Raising a lower bound with dressed operators: 4 electrons in 3 orbitals of [H···CH₃···H]⁻ with C 1.17 Å from H5 and 2.27 Å from H6

The reacting complex [H···CH₃···H]⁻, with C 1.17 Å from H5 and 2.27 Å from H6, in a straight line. We keep 4 electrons in 3 atom-centred combinations of RHF/cc-pVDZ orbitals, and freeze the other 8. They are 1 = sp(C→H5), 2 = s(H5), 3 = s(H6).

Let a_p and b_p remove an up and a down electron from orbital p, and E_pq = a_p†a_q + b_p†b_q. Then H = Σ h_pq E_pq + ½ Σ (pq|rs) (E_pq E_rs − δ_qr E_ps) is defined by these rounded integrals, with h_pq = h_qp and (pq|rs) = (qp|rs) = (rs|pq). Any others are set to zero. That can drop small repulsion integrals, apart from their mean field, which we add to h. With that and the rounding, this H is only a model of the active space. Energies are in millihartree.
h11 = −1072, h22 = −993, h33 = −819, h12 = −355, h13 = 43, h23 = −20
(11|11) = 751, (11|22) = 456, (11|33) = 218, (22|22) = 757, (22|33) = 151, (33|33) = 510
(12|12) = 15, (13|13) = 4
(11|12) = −2, (11|13) = 34, (11|23) = −7, (22|12) = 24, (22|13) = 17, (22|23) = −14, (33|12) = −10, (33|13) = −3, (33|23) = −5

E₀ is the lowest energy of this finite-basis H for N↑ = 2 up and N↓ = 2 down electrons. Write u_p = a_p†a_p and d_p = b_p†b_p for the occupations. ⟨H⟩ is linear in the moments, the expectation values of normal-ordered products, which make up the reduced density matrices (RDMs). As H is real, we can take the state to be real, so that a product and its adjoint have the same moment. We also average every state over exchanging up and down, so that ⟨d1⟩ = ⟨u1⟩ and so on. Minimizing ⟨H⟩ over all values of the moments that meet a chosen set of necessary conditions is a semidefinite program, and gives a lower bound (the variational 2-RDM method, or bootstrap).

The N-representability conditions that we impose are:
- Sum rules: ⟨(N↑ − 2)X⟩ = ⟨(N↓ − 2)X⟩ = 0, where X is 1, a_p†a_q or b_p†b_q.
- Box bounds: a product of occupations has a moment between 0 and 1, and any other moment is within ±0.5.
- ⟨A†A⟩ ≥ 0 for each single operator A that is a product of one or two creators or annihilators.
- The square O†O has ⟨O†O⟩ ≥ 0 for every real combination O of the operators in a chosen basis, so that their moment matrix ⟨A†B⟩ is positive semidefinite. It has a block for each way of changing N↑ and N↓, up to exchanging them: a†a (with b†b and 1), a†b, aa, ba, a†a†, a†b†, a and a†. Complete blocks give the P (pair), Q (hole pair) and G (particle–hole) conditions. With only two holes, Q alone would already be exact.

This H is small enough to diagonalize, so we do that first. To make a trial state, we take the main kets of the exact lowest state, and optimize and round their amplitudes. This trial state, which we don't normalize, gives an upper bound. In its kets, pq creates the singlet pair a_p†b_q† + a_q†b_p†, and pp creates a_p†b_p†.
ψ = 200|12 33⟩ + 168|22 33⟩ + 159|11 33⟩ + 44|11 23⟩ − 41|13 22⟩ + 7|11 22⟩
Its energy is U ≈ −2611.451, and its correlation energy, counted from the determinant of its most occupied natural orbitals, is 14.7. The orbitals hold 1.01, 1.05 and 1.95 electrons, each rounded separately. By the gap we mean U minus the lower bound, and by a gain or loss a rise or fall of the lower bound. We also solve with complete blocks beforehand, and use that bound and E₀ to judge our progress and decide when to stop.

We start with the operators that come nearest to annihilating ψ, those whose ⟨A†A⟩ in ψ is under 0.3 times its average over all states with this number and spin:
Block a†a: a3†a1, a3†a2, b3†b1, b3†b2
Block a†b: a3†b1, a3†b2, a3†b3
Block aa: a2a1
Block a†b†: a1†b3†, a2†b3†, a3†b1†, a3†b2†, a3†b3†
Block a†: a3†
The bound is then −3065.

The solver's cost grows with the size of the moment matrix, so here we add dressed operators: fixed combinations of up to 7 terms, each of which takes only one row. To find candidates, we take the matrix that each block would have if it were complete, as 1 − θ times its value at the minimizer plus θ times its value in ψ. We search it for small submatrices with a negative eigenvalue, and round the lowest eigenvectors of the most promising. There are three ways to use each: imposing only its own square, adding it to the basis as one operator, so that it can mix with the others in its block, and adding each of its terms separately. Each way includes the one before. At each step we try each candidate as one operator, and keep the one that gains most. Afterwards we compare the three ways for the winner and a random sample of the others. Choices are made before rounding, and ties or very near ties are broken arbitrarily. Gains, losses and computed bounds follow from the rounded gaps, so a very small gain or loss shows as zero. Moments, matrix entries, weights and other diagnostics are each rounded from unrounded values, so they can disagree in the last digits, or show as zero when small. Numbers are computed in floating point unless they are called proved. Proved bounds are rounded outwards, and the windows between them come from the printed numbers, as do percentages. By the minimizer we mean the optimal moments, taken near their analytic centre if they aren't unique.

The dual solution is a certificate: it writes ⟨H⟩ as the bound plus nonnegative terms, such as weighted squares. A term's slack is its value in ψ, so the slacks add up to the gap and show where the bound, or ψ, falls short. In a tight certificate, an operator's square can therefore have a large weight only if the operator nearly annihilates ψ. A certificate's split into squares isn't unique, so squares that we quote in different places can come from different splits.

Step 1. The gap is 454. We try 27 candidates, and show 6.
The minimizer has ⟨a2†a3⟩ = 0.5 (0.11 in ψ; coefficient −80 in ⟨H⟩, counting every term with this moment), ⟨a1†a3⟩ = −0.5 (−0.11 in ψ; coefficient 172 in ⟨H⟩), ⟨u1⟩ = 0.5, ⟨u2⟩ = 0.5, ⟨u3⟩ = 1 and ⟨a1†a2⟩ = 0.5. For O = a1 − a2 + 0.7 a3,
⟨O†O⟩ = ⟨u1⟩ + ⟨u2⟩ + 0.49⟨u3⟩ − 2⟨a1†a2⟩ + 1.4⟨a1†a3⟩ − 1.4⟨a2†a3⟩ = 0.50 + 0.50 + 0.49 − 1.00 − 0.70 − 0.70 = −0.91, against 0.24 in ψ.
θ | O | ⟨O†O⟩ | in ψ | gain from its square | as one operator | as separate terms
0.7 | a1†a2 + b1†b2 − 0.9 u1 − 0.9 d1 | −2.8 | 0.14 | 53 | 53 | 281
0 | a2†b1 + 0.7 a1†b1 − 0.7 a2†b2 | −1.4 | 0.11 | 46 | 46 | 172
0.7 | a2†b1 + 0.6 a1†b1 − 0.6 a1†b2 − 0.6 a2†b2 + 0.4 a2†b3 + 0.3 a1†b3 | −2.4 | <0.01 | 39 | 58 | 454
0 | a2a1 − 0.4 a3a1 − 0.4 a3a2 | −0.48 | 0.16 | 97 | 141 | 206
0.7 | a2†b2† + 0.5 a1†b2† + 0.5 a2†b1† | −1.0 | 0.01 | 52 | 52 | 172
0 | a1 − a2 + 0.7 a3 | −0.91 | 0.24 | 106 | 106 | 160
We keep a2a1 − 0.4 a3a1 − 0.4 a3a2. To see why a2a1 and a3a2 go together, note that a2a1|11 23⟩ = a3a2|12 33⟩. These kets have amplitudes 44 and 200 in ψ, so they cancel in a2a1 − 0.22 a3a2. Its square averages to 0.00014 in ψ, against 0.026 for a2a1 alone.

Step 2. The gap is 313. We try 24 candidates, and show 5.
Slack in each block or other part of the certificate, leaving out any that rounds to zero: box bounds 198, single operators 113, aa 2.
Terms with most slack, taking at most one from each block: the square of a2†b2† with weight 346 has 62; the square of a1†b1† with weight 243 has 49.
The off-diagonal moments that lower the minimizer's energy most, relative to ψ, are ⟨a1†a3⟩ = −0.5 (−0.11 in ψ; coefficient 172 in ⟨H⟩), ⟨d1a1†a3⟩ = −0.5 (−0.06 in ψ; coefficient 136 in ⟨H⟩) and ⟨a1†a2⟩ = 0.5 (0.477 in ψ; coefficient −1420 in ⟨H⟩).
The minimizer has ⟨a1†a3⟩ = −0.5 (−0.11 in ψ; coefficient 172 in ⟨H⟩) and ⟨a2†a3⟩ = −0.19 (0.11 in ψ; coefficient −80 in ⟨H⟩). For A = a2†b2†, B = a3†b2† and C = a1†b2†,
⟨A†A⟩ = 1 − 2⟨u2⟩ + ⟨u2d2⟩ = 0
⟨A†B⟩ = −⟨a2†a3⟩ + ⟨d2a2†a3⟩ = 0.50, ⟨B†B⟩ = 1 − ⟨u2⟩ − ⟨u3⟩ + ⟨u2d3⟩ = 0.05
⟨A†C⟩ = −⟨a1†a2⟩ + ⟨d2a1†a2⟩ = −0.5, ⟨B†C⟩ = −⟨a1†a3⟩ + ⟨d2a1†a3⟩ = 0.5, ⟨C†C⟩ = 1 − ⟨u1⟩ − ⟨u2⟩ + ⟨u1d2⟩ = 0.45
So O = A − B + 0.8C has ⟨O†O⟩ = −2.3, against 0.01 in ψ.
θ | O | ⟨O†O⟩ | in ψ | gain from its square | as one operator | as separate terms
0.7 | a1†a2 + b1†b2 − 0.8 u1 − 0.8 a3†a2 − 0.8 d1 − 0.8 b3†b2 | −5.7 | 0.08 | 48 | 61 | 141
0 | a2†b1 + 0.7 a1†b1 − 0.7 a3†b1 − 0.5 a2†b2 − 0.4 a1†b2 | −2.7 | 0.01 | 57 | 75 | 274
0.7 | a2a1 − 0.8 a3a2 + 0.6 a3a1 | −1.0 | 0.01 | 43 | 65 | 65
0 | a2†b2† + 0.7 a1†b2† + 0.7 a2†b1† − 0.6 a2†b3† − 0.6 a3†b2† | −3.4 | 0.03 | 40 | 61 | 96
0 | a2†b2† − a3†b2† + 0.8 a1†b2† | −2.3 | 0.01 | 47 | 60 | 91
We keep a2†b1 + 0.7 a1†b1 − 0.7 a3†b1 − 0.5 a2†b2 − 0.4 a1†b2. The operator a1†b2 + a2†b2 puts an electron into the bonding combination of sp(C→H5) and s(H5), φ1 + φ2 (where φ_p is orbital p), which already holds 0.99 up electrons. So its square averages to only 0.0073 in ψ, against 0.21 for a1†b2 alone.

Step 3. The gap is 238.4. We try 24 candidates, and show 5.
The minimizer has ⟨u2a1†a3⟩ = −0.5 (−0.11 in ψ; coefficient 68 in ⟨H⟩), ⟨u1a2†a3⟩ = −0.16 (0.11 in ψ; coefficient −28 in ⟨H⟩), ⟨u1u2⟩ = 0.06, ⟨u1u3⟩ = 0.5, ⟨u2u3⟩ = 0.44 and ⟨u3a1†a2⟩ = 0.5. For O = a2a1 − 0.9 a3a2 + 0.6 a3a1,
⟨O†O⟩ = ⟨u1u2⟩ + 0.81⟨u2u3⟩ + 0.36⟨u1u3⟩ + 1.8⟨u2a1†a3⟩ + 1.2⟨u1a2†a3⟩ − 1.08⟨u3a1†a2⟩ = 0.06 + 0.36 + 0.18 − 0.90 − 0.19 − 0.54 = −1.03, against 0.01 in ψ.
θ | O | ⟨O†O⟩ | in ψ | gain from its square | as one operator | as separate terms
0 | b3†b2 + 0.8 a1†a2 − 0.8 b1†b2 | −1.6 | 0.22 | 14.9 | 27.3 | 54.5
0 | a2a1 − 0.9 a3a2 + 0.6 a3a1 | −1.0 | 0.01 | 37.1 | 63.7 | 63.7
0.7 | a2a1 − 0.8 a3a2 + 0.6 a3a1 | −1.0 | 0.01 | 36.0 | 63.7 | 63.7
0 | a1†b1† − 0.8 a2†b2† + 0.7 a2†b3† | −1.6 | <0.01 | 9.7 | 19.7 | 29.5
0 | a3† − 0.9 a1† − 0.6 a2† | −1.0 | 0.01 | 37.1 | 40.9 | 63.7
We keep a2a1 − 0.9 a3a2 + 0.6 a3a1. The operator a3a1 − a3a2 takes an electron from the antibonding combination of sp(C→H5) and s(H5), φ1 − φ2, which holds only 0.04 up electrons. So its square averages to only 0.019 in ψ, against 0.48 for a3a1 alone.

Step 4. The gap is 174.7. We try 18 candidates, and show 6.
Terms with most slack: the square of a2†b2† with weight 314 has 56; the square of a1†b1† with weight 252 has 51; 48(0.5 + ⟨d1a1†a3⟩) has 21.
Off the diagonal, the energy is lowered most by ⟨d1a1†a3⟩ = −0.5 (−0.06 in ψ; coefficient 136 in ⟨H⟩), ⟨d2a1†a2⟩ = 0.03 (0.25 in ψ; coefficient 96 in ⟨H⟩) and ⟨a1†a2⟩ = 0.490 (0.477 in ψ; coefficient −1420 in ⟨H⟩).
The minimizer has ⟨a1†b1†b3a2⟩ = −0.5 (−0.05 in ψ; coefficient 0 in ⟨H⟩), ⟨a1†b1†b2a2⟩ = 0.5 (0.19 in ψ; coefficient 30 in ⟨H⟩), ⟨u1d2⟩ = 0.5 (0.31 in ψ), ⟨u1⟩ = 0.52, ⟨u2⟩ = 0.50, ⟨u1d3⟩ = 0.5 and ⟨d1a2†a3⟩ = −0.10. For O = a1†b2 + 0.8 a2†b1 − 0.8 a3†b1,
⟨O†O⟩ = [⟨u2⟩ − ⟨u1d2⟩] + 0.64[⟨u1⟩ − ⟨u1d2⟩] + 0.64[⟨u1⟩ − ⟨u1d3⟩] − 1.6⟨a1†b1†b2a2⟩ + 1.6⟨a1†b1†b3a2⟩ + 1.28⟨d1a2†a3⟩ = 0.00 + 0.01 + 0.01 − 0.80 − 0.80 − 0.13 = −1.71, against 0.02 in ψ.
θ | O | ⟨O†O⟩ | in ψ | gain from its square | as one operator | as separate terms
0 | b3†b1 + 0.5 u1 + 0.5 a1†a3 | −0.78 | 0.16 | 6.2 | 7.1 | 35.2
0.7 | a1†a3 + 0.9 b2†b1 + 0.8 a2†a3 − 0.8 d2 + 0.7 b3†b1 + 0.2 u1 | −3.3 | 0.05 | 13.7 | 15.1 | 71.0
0.7 | b3†b1 + 0.9 a1†a3 + 0.7 a2†a3 + 0.5 b2†b1 + 0.1 u1 | −1.7 | 0.08 | 4.4 | 11.6 | 45.9
0 | a1†b2 + 0.8 a2†b1 − 0.8 a3†b1 | −1.7 | 0.02 | 9.0 | 60.2 | 108.4
0 | a1†b1† − 0.8 a2†b2† + 0.7 a2†b3† | −1.6 | <0.01 | 9.7 | 31.8 | 47.7
0.7 | a1†b1† − 0.8 a2†b2† + 0.8 a2†b3† | −1.7 | <0.01 | 9.1 | 31.8 | 47.7
We keep a1†b2 + 0.8 a2†b1 − 0.8 a3†b1. Note that a2†b1|11 33⟩ = −a1†b2|22 33⟩. These kets have amplitudes 159 and 168 in ψ, so they cancel in a2†b1 + 0.95 a1†b2. Its square averages to 0.025 in ψ, against 0.19 for a2†b1 alone.

Step 5. The gap is 114.5. We try 18 candidates, and show 5.
Slack by part: box bounds 73, single operators 15, a†b 8, aa 16, a†b† 3.
Terms with most slack: 242(0.5 − ⟨a1†b2†b1a2⟩) has 52; 27(0.5 − ⟨a1†b2†b1a3⟩) has 15.
Off the diagonal, the energy is lowered most by ⟨d1a1†a3⟩ = −0.35 (−0.06 in ψ; coefficient 136 in ⟨H⟩), ⟨a1†a3⟩ = −0.18 (−0.11 in ψ; coefficient 172 in ⟨H⟩) and ⟨d2a2†a3⟩ = 0.17 (0.06 in ψ; coefficient −56 in ⟨H⟩).
The minimizer has ⟨a1†b2†b3a2⟩ = −0.5 (0.06 in ψ; coefficient 0 in ⟨H⟩) and ⟨a1†b2†b1a3⟩ = 0.5 (−0.06 in ψ; coefficient 0 in ⟨H⟩). For A = a1†b1, B = a3†b1, C = a2†b2 and D = a3†b2,
⟨A†A⟩ = ⟨u1⟩ − ⟨u1d1⟩ = 0.45
⟨A†B⟩ = −⟨d1a1†a3⟩ = 0.35, ⟨B†B⟩ = ⟨u1⟩ − ⟨u1d3⟩ = 0.02
⟨A†C⟩ = −⟨a1†b2†b1a2⟩ = −0.5, ⟨B†C⟩ = −⟨a1†b2†b3a2⟩ = 0.5, ⟨C†C⟩ = ⟨u2⟩ − ⟨u2d2⟩ = 0.43
⟨A†D⟩ = −⟨a1†b2†b1a3⟩ = −0.5, ⟨B†D⟩ = ⟨a1†a2⟩ − ⟨d3a1†a2⟩ = −0.03, ⟨C†D⟩ = −⟨d2a2†a3⟩ = −0.17, ⟨D†D⟩ = ⟨u2⟩ − ⟨u2d3⟩ = 0.05
So O = A − B + 0.9C + 0.8D has ⟨O†O⟩ = −2.6, against 0.02 in ψ.
θ | O | ⟨O†O⟩ | in ψ | gain from its square | as one operator | as separate terms
0 | b2†b1 + b3†b1 − 0.9 a2†a1 − 0.7 a3†a1 + 0.6 a1†a3 + 0.6 a2†a3 | −3.4 | 0.22 | 17.6 | 19.0 | 67.5
0.7 | a3†a1 − b3†b1 + 0.8 a2†a1 − 0.8 b2†b1 | −2.1 | 0.11 | 17.6 | 36.4 | 43.1
0 | a1†b1 − a3†b1 + 0.9 a2†b2 + 0.8 a3†b2 | −2.6 | 0.02 | 9.0 | 44.8 | 95.5
0 | a3†b1 − 0.8 a2†b2 − 0.7 a1†b1 | −1.3 | 0.04 | 3.2 | 38.6 | 95.5
0 | a2†b3† + 0.8 a1†b2† − 0.7 a2†b1† | −1.4 | 0.03 | 3.2 | 61.5 | 79.2
We keep a2†b3† + 0.8 a1†b2† − 0.7 a2†b1†. Note that a2†b1†|12 33⟩ = a1†b2†|12 33⟩. So this ket of ψ is annihilated by a2†b1† − a1†b2†. Its square averages to 0 in ψ, against 0.28 for a2†b1† alone.

Step 6. The gap is 53.0. We try 19 candidates, and show 5.
Slack by part: box bounds 4, single operators 22, a†b 15, aa 12.
Terms with most slack: the square of a2†b2† with weight 123 has 22; the square of a1†b2 + 0.72 a2†b1 + 0.07 a3†b3 − 0.04 a1†b1 + … with weight 461 has 15; the square of a2a1 − 0.76 a3a1 + 0.29 a3a2 with weight 303 has 10.
The minimizer has ⟨u2⟩ = 0.63 (0.52 in ψ). For A = a2†b2† and B = a1†b2†,
⟨A†A⟩ = 1 − 2⟨u2⟩ + ⟨u2d2⟩ = 0
⟨A†B⟩ = −⟨a1†a2⟩ + ⟨d2a1†a2⟩ = −0.18, ⟨B†B⟩ = 1 − ⟨u1⟩ − ⟨u2⟩ + ⟨u1d2⟩ = 0.34
So O = A + 0.4B has ⟨O†O⟩ = −0.090, against 0.044 in ψ.
θ | O | ⟨O†O⟩ | in ψ | gain from its square | as one operator | as separate terms
0 | a3†b1 − 0.7 a1†b3 + 0.5 a2†b1 − 0.3 a2†b3 | −0.81 | 0.082 | 4.6 | 42.7 | 53.0
0.7 | a3†b1 − 0.7 a1†b3 − 0.5 a2†b3 + 0.4 a2†b1 | −0.81 | 0.029 | 4.6 | 28.2 | 53.0
0 | b1a1 + 0.5 b3a1 + 0.5 b3a3 + 0.4 b1a3 − 0.3 b2a1 | −0.75 | 0.33 | 5.8 | 5.8 | 27.8
0 | a2†b2† − 0.5 a1†b1† | −0.10 | 0.040 | 21.6 | 44.2 | 52.5
0 | a2†b2† + 0.4 a1†b2† | −0.090 | 0.044 | 18.9 | 40.1 | 44.7
We keep a2†b2† − 0.5 a1†b1†. Note that a2†b2†|11 33⟩ = a1†b1†|22 33⟩. These kets have amplitudes 159 and 168 in ψ, so they cancel in a2†b2† − 0.95 a1†b1†. Its square averages to less than 0.0001 in ψ, against 0.18 for a2†b2† alone.

Step 7. The gap is 8.77. We try 17 candidates, and show 5.
Slack by part: box bounds 4.1, a†b 2.8, aa 1.7, a†b† 0.2.
Off the diagonal, the energy is lowered most by ⟨a1†a3⟩ = −0.15 (−0.11 in ψ; coefficient 172 in ⟨H⟩), ⟨a1†b1†b3a3⟩ = −0.5 (0.01 in ψ; coefficient 8 in ⟨H⟩) and ⟨a2†a3⟩ = 0.15 (0.11 in ψ; coefficient −80 in ⟨H⟩).
The minimizer has ⟨a1†b1†b3a3⟩ = −0.5 (0.01 in ψ; coefficient 8 in ⟨H⟩). For A = a3†b3†, B = a1†b1† and C = a1†b2†,
⟨A†A⟩ = 1 − 2⟨u3⟩ + ⟨u3d3⟩ = 0.00
⟨A†B⟩ = ⟨a1†b1†b3a3⟩ = −0.5, ⟨B†B⟩ = 1 − 2⟨u1⟩ + ⟨u1d1⟩ = 0.18
⟨A†C⟩ = ⟨a1†b2†b3a3⟩ = −0.01, ⟨B†C⟩ = −⟨a1†a2⟩ + ⟨d1a1†a2⟩ = −0.23, ⟨C†C⟩ = 1 − ⟨u1⟩ − ⟨u2⟩ + ⟨u1d2⟩ = 0.27
So O = A + 0.9B + 0.3C has ⟨O†O⟩ = −0.86, against 0.068 in ψ.
θ | O | ⟨O†O⟩ | in ψ | gain from its square | as one operator | as separate terms
0 | a3†a1 + 0.7 b1†b3 | −0.42 | 0.28 | 2.39 | 2.85 | 2.85
0.7 | b1a1 − 0.7 b2a1 + 0.6 b3a1 + 0.6 b1a3 − 0.5 b2a3 − 0.4 b3a2 + 0.4 b3a3 | −0.41 | 0.037 | 4.10 | 4.10 | 5.61
0 | a3†b3† + 0.9 a1†b1† + 0.3 a1†b2† | −0.86 | 0.068 | 3.83 | 8.30 | 8.77
0 | a3†b3† + 0.8 a1†b1† | −0.69 | 0.14 | 3.43 | 8.30 | 8.30
0.7 | a3†b3† + 0.9 a1†b1† + 0.3 a1†b2† + 0.3 a2†b1† | −0.92 | 0.010 | 4.08 | 8.28 | 8.77
We keep a3†b3† + 0.8 a1†b1†. Since a3†b3† puts an electron into the nearly full s(H6), it nearly annihilates ψ, and its square averages to only 0.0003 there.

If a square averages to −v at the minimizer, forcing it up to zero should raise the bound by about kv²/2, where k is its stiffness. A new operator often gains more than that, since it allows other squares too. One extra solve gives the stiffness of every square: 1/k = gᵀ(∇²Φ)⁻¹g, where g is the gradient of that average with respect to the independent moments, and Φ = −μ Σ log det is the interior-point solver's barrier, summed over the blocks and scalar inequalities, at the central path's point with μ = gap/200. These estimates can be a poor guide, so we leave them out at steps where box bounds account for much of the gap, and out of a step's table if that has an estimate far above the gap.

Step 8. The gap is 0.469. We try 19 candidates, and show 5.
Slack by part: a†b 0.413, aa 0.040, a†b† 0.016.
Terms with most slack: the square of a2†b1 + 0.9 a1†b1 − 0.88 a1†b2 − 0.64 a2†b2 + … with weight 509 has 0.41.
The minimizer has ⟨a2†a3⟩ = 0.1119 (0.1101 in ψ; coefficient −80 in ⟨H⟩). For A = a3†b1† and B = a2†b1†,
⟨A†A⟩ = 1 − ⟨u1⟩ − ⟨u3⟩ + ⟨u1d3⟩ = 0.01232
⟨A†B⟩ = −⟨a2†a3⟩ + ⟨d1a2†a3⟩ = −0.05937, ⟨B†B⟩ = 1 − ⟨u1⟩ − ⟨u2⟩ + ⟨u1d2⟩ = 0.2833
So O = A + 0.21B has ⟨O†O⟩ = −0.00012, against 0.000007 in ψ.
θ | O | ⟨O†O⟩ | in ψ | k | kv²/2 | gain from its square | as one operator | as separate terms
0 | a3†a2 − 0.7 b1†b2 + 0.6 d1 − 0.6 d2 + 0.5 b2†b1 | −0.00086 | 0.00048 | 53000 | 0.020 | 0.045 | 0.119 | 0.132
0.7 | a3†b1 + 0.9 a3†b2 + 0.84 a2†b2 + 0.8 a1†b2 − 0.5 a1†b1 − 0.33 a2†b1 | −0.0022 | 0.00004 | 12000 | 0.029 | 0.114 | 0.143 | 0.143
0 | a1†b1† + 0.7 a1†b2† + 0.7 a2†b1† − 0.7 a2†b3† − 0.7 a3†b2† + 0.6 a1†b3† + 0.6 a3†b1† | −0.0031 | 0.00001 | 5100 | 0.025 | 0.093 | 0.468 | 0.468
0.7 | a1†b2† + 0.8 a1†b1† − 0.72 a3†b2† − 0.7 a2†b3† | −0.0013 | 0.00007 | 26000 | 0.022 | 0.079 | 0.468 | 0.468
0 | a3†b1† + 0.21 a2†b1† | −0.00012 | 0.000007 | 3800000 | 0.027 | 0.059 | 0.468 | 0.468
We keep a1†b1† + 0.7 a1†b2† + 0.7 a2†b1† − 0.7 a2†b3† − 0.7 a3†b2† + 0.6 a1†b3† + 0.6 a3†b1†. The operator a2†b1† + a1†b1† puts an electron into the bonding combination of s(H5) and sp(C→H5), φ2 + φ1, which already holds 0.99 up electrons. So its square averages to only 0.0073 in ψ, against 0.28 for a2†b1† alone.

With 8 dressed operators, the bound is −2611.452 and the gap is 0.001. We stop here, because little is left to gain in this way. The operators' squares alone would leave a gap of 249.6, and their separate terms (10 new operators) would leave 0.001.
For comparison, a greedy search with up to 8 plain operators picks these, with the gap after each: u3 → 268.3; a1†b2† and a2†b2† → 184.9; a1†b1† → 23.57; a2†b1† → 0.001.

Completing every block, which gives all of P, Q and G, would leave a gap of 0.001. Adding the T1 and T2 conditions as well, ⟨O†O + OO†⟩ ≥ 0 for every cubic O, would leave 0.001.

The sum-of-squares certificate for the conditions that we chose, rounded to rational numbers and verified in exact arithmetic, proves E₀ ≥ −2611.453. These are some of its main squares:
weight | operator | slack
495 | a1†b3† + 0.33 a2†b3† − 0.29 a2†b1† − 0.26 a2†b2† + … | 0.0001
493 | a2†b2† + 0.49 a1†b2† − 0.47 a1†b1† − 0.39 a3†b3† + … | <0.0001
479 | a3†b2† + 0.58 a2†b2† + 0.4 a1†b2† + 0.39 a3†b1† + … | <0.0001
447 | a3†b1† − 0.53 a2†b2† − 0.49 a1†b2† − 0.45 a1†b1† + … | 0.0001
327 | a3†b2 − 0.78 a3†b1 − 0.2 a1†b2 − 0.1 a2†b1 + … | 0.0001
256 | a2†b3† + 0.93 a2†b1† + 0.65 a2†b2† + 0.44 a1†b1† + … | <0.0001

With the trial state, we have proved −2611.453 ≤ E₀ ≤ −2611.451, a window of 0.002, or 0.014% of ψ's correlation energy. Our earlier diagonalization gave E₀ ≈ −2611.452, so the lower bound is off by 0.001 and the upper by 0.001.